Choosing moments to bound the energy of a seven-site cluster with 11 bonds in the Hubbard model

The seven sites have one orbital each, and the 11 bonds are 1–2–…–7, 1–5, 2–4, 2–5, 2–7 and 4–6. The Hamiltonian is H = −t Σ hᵢⱼ + U Σ nᵢ↑nᵢ↓, where hᵢⱼ = Σσ (c†ᵢσ cⱼσ + h.c.) hops along a bond. Here t = 1 and U = 8, so energies are in units of t.

E₀ is the lowest energy of this finite lattice model with seven electrons. Which of 11 families of constraints raise a lower bound on it most?

Bounds are rounded outwards (lower ones down, upper ones up), and in the table of candidates, shares between 1.5% and 2% are rounded down. Unless stated otherwise, gaps and percentages come from the printed numbers.

The one-electron levels are −3.436, −0.766, −0.618, −0.274, 1.244, 1.618 and 2.232, so seven free electrons leave an open shell, with one in the orbital at −0.274, at a total of −9.91. With the interaction, the best determinant found gives E₀ ≤ −1.977, and a Lanczos vector of spin 1/2 over 1225 determinants gives E₀ ≤ −2.604. Their difference, 0.627, serves as the correlation energy.

A ground state chosen with total Sᶻ = ½ makes the matrix ⟨A†B⟩ positive semidefinite for A, B in any list of operators, and has ⟨A†(Σnᵢ − 7)⟩ = ⟨A†(Sᶻ − ½)⟩ = 0, so the least ⟨H⟩ under these conditions is a lower bound. The first list has 1, cᵢσ, nᵢ, nᵢ↑nᵢ↓, cᵢ↑cᵢ↓, the spins Sᵢ and their adjoints. Averaging over the symmetry (1↔3, 4↔5) leaves 178 unknown moments, and the bound is −9.768. No state has the optimal moments found. They make site 2 empty, single and double with probabilities p₀ = 0.000, p₁ = 1.000 and p₂ = 0.000, for which Cauchy–Schwarz limits √(⟨h₁₂⟩² + ⟨h₂₃⟩² + ⟨h₂₄⟩² + ⟨h₂₅⟩² + ⟨h₂₇⟩²) to √(8p₁)(√p₀ + √p₂) = 0.00, yet they have √(1.095² + 1.095² + 0.535² + 0.535² + 0.420²) = 1.77.

At site 6 the equations of motion are
  [c₆↑, H] = −c₄↑ − c₅↑ − c₇↑ + 8n₆↓c₆↑,
  [n₆↓c₆↑, H] = 8n₆↓c₆↑ − (n₆↓c₄↑ − S⁻₆c₄↓ + c†₄↓c₆↑c₆↓) − (n₆↓c₅↑ − S⁻₆c₅↓ + c†₅↓c₆↑c₆↓) − (n₆↓c₇↑ − S⁻₆c₇↓ + c†₇↓c₆↑c₆↓).
They suggest some of these 11 candidates, each taken together with adjoints, spin-rotated images and i ↔ j:
- Hubbard operators: nᵢ↓cᵢ↑ on the 7 sites
- bond hops: c†ᵢσ cⱼσ′ on the 11 bonds
- spin-dressed electrons: Sᶻᵢcⱼ↑ + S⁻ᵢcⱼ↓ on the 11 bonds
- charge-dressed electrons: nᵢcⱼ↑ on the 11 bonds
- pair-dressed holes: c†ⱼ↓cᵢ↑cᵢ↓ on the 11 bonds
- electron triples: cᵢ↑cᵢ↓cⱼ↑ on the 11 bonds
- spin twists: Sᵢ×Sⱼ on the 11 bonds
- distant pair dressings: c†ₖ↓cᵢ↑cᵢ↓ on the 10 pairs i, k two bonds apart
- distant hops: c†ᵢσ cₖσ′ on the 10 pairs i, k two bonds apart
- two-site density matrices: ρ ⪰ 0 on the 11 bonds
- three-site density matrices: ρ ⪰ 0 on the 20 connected triples

Each round tries every candidate left. The table gives the share of the remaining gap that it closes, and the best is kept. A row ends when its family is kept. We stop after five rounds. Figures for sets whose bounds aren't printed use unrounded values.

candidate | round 1 | round 2 | round 3 | round 4 | round 5
Hubbard operators | 81% | 37% | 24%
bond hops | 79% | 37%
spin-dressed electrons | <0.1% | 19% | 21% | 37%
charge-dressed electrons | 66% | 8% | 0.1% | 1.6% | 7%
pair-dressed holes | 46% | 0.5% | 0% | 4% | 12%
electron triples | 0% | 15% | 5% | 3% | 1%
spin twists | 0% | 1.8% | 6% | 5% | 2%
distant pair dressings | 9% | 0% | 0.1% | 1% | 4%
distant hops | 22% | 1% | 22% | 12% | 1.7%
two-site density matrices | 50% | 0% | 0% | 0% | 0%
three-site density matrices | 83%

round | added | moments | largest block | seconds for the kept set | E₀ ≥ | gap/correlation energy
1 | three-site density matrices | 2025 | 14 | 6.8 | −3.832 | 196%
2 | bond hops | 2221 | 40 | 7.5 | −3.373 | 123%
3 | Hubbard operators | 2221 | 40 | 8.2 | −3.189 | 93%
4 | spin-dressed electrons | 2375 | 40 | 9.5 | −2.974 | 59%
5 | pair-dressed holes | 2734 | 40 | 14 | −2.931 | 52%

The spin-dressed electrons work together with the three-site density matrices: they raise the bound by 0.002 in round 1, but by 0.228 in round 2. Once the three-site density matrices are in, the gain from Hubbard operators falls from 5.810 to 0.451. Leaving one family out of the final set multiplies its gap by 1.29 (three-site density matrices), 1.01 (bond hops), 1.76 (Hubbard operators), 1.73 (spin-dressed electrons) and 1.13 (pair-dressed holes).

Here are some uncertified moments of the optima found, beside the symmetry-averaged trial state's.

moment | round 1 | round 2 | round 5 | trial state
⟨n₁⟩ | 1.004 | 1.003 | 0.998 | 0.997
⟨n₂⟩ | 1.010 | 0.997 | 1.005 | 1.000
⟨n₄⟩ | 0.988 | 0.990 | 0.998 | 1.006
⟨n₆⟩ | 0.998 | 1.001 | 0.999 | 1.000
⟨n₇⟩ | 1.008 | 1.017 | 1.002 | 0.996
⟨n₁↑n₁↓⟩ | 0.044 | 0.043 | 0.038 | 0.039
⟨n₂↑n₂↓⟩ | 0.064 | 0.064 | 0.065 | 0.058
⟨n₄↑n₄↓⟩ | 0.055 | 0.054 | 0.052 | 0.050
⟨n₆↑n₆↓⟩ | 0.058 | 0.058 | 0.047 | 0.053
⟨n₇↑n₇↓⟩ | 0.061 | 0.059 | 0.037 | 0.026
⟨h₁₂⟩ | 0.369 | 0.549 | 0.582 | 0.640
⟨h₁₅⟩ | 0.765 | 0.639 | 0.626 | 0.620
⟨h₂₄⟩ | 0.564 | 0.406 | 0.263 | 0.219
⟨h₂₇⟩ | 0.744 | 0.718 | 0.566 | 0.287
⟨h₄₅⟩ | 0.613 | 0.512 | 0.432 | 0.169
⟨S₁·S₂⟩ | −0.043 | −0.204 | −0.296 | −0.362
⟨S₁·S₅⟩ | −0.402 | −0.309 | −0.350 | −0.347
⟨S₂·S₄⟩ | −0.187 | −0.085 | 0.011 | 0.072
⟨S₂·S₇⟩ | −0.355 | −0.332 | −0.308 | −0.042

The mean occupations per one-electron orbital, each rounded on its own, are:

level | round 1 | round 2 | round 5 | trial state
−3.436 | 1.979 | 1.837 | 1.700 | 1.642
−0.766 | 1.346 | 1.345 | 1.323 | 1.371
−0.618 | 1.323 | 1.308 | 1.330 | 1.353
−0.274 | 1.061 | 1.185 | 1.189 | 1.048
1.244 | 0.563 | 0.563 | 0.516 | 0.490
1.618 | 0.461 | 0.473 | 0.509 | 0.609
2.232 | 0.267 | 0.288 | 0.433 | 0.487

With the multipliers checked in interval arithmetic, the families kept give −2.931 ≤ E₀ ≤ −2.604. For other values of U, here is the bracket with the first list and Hubbard operators, and the share of it that one more family closes. Families that would need 1800 moments or more in the original model are left out.

U | −8 | −2 | 1 | 2 | 4 | 16
E₀ ≤ | −28.880 | −13.770 | −8.318 | −6.937 | −4.792 | −1.380
E₀ ≥ | −30.244 | −14.183 | −8.435 | −7.329 | −5.766 | −2.340
bond hops | 1% | 16% | 15% | 12% | 8% | 10%
spin-dressed electrons | 9% | 21% | 60% | 62% | 60% | 74%
charge-dressed electrons | 26% | 31% | 38% | 26% | 14% | 10%
pair-dressed holes | 19% | 31% | 26% | 16% | 6% | 3%
electron triples | 0% | 0% | 0% | 0% | 0% | 0%
spin twists | 0% | 0% | 0% | 0% | 0% | 0%
distant pair dressings | 16% | 22% | 16% | 8% | 3% | 0.2%
distant hops | 0% | 0% | 0% | 0% | 0% | 0%
two-site density matrices | 7% | 2% | 0.2% | <0.1% | 0.2% | 3%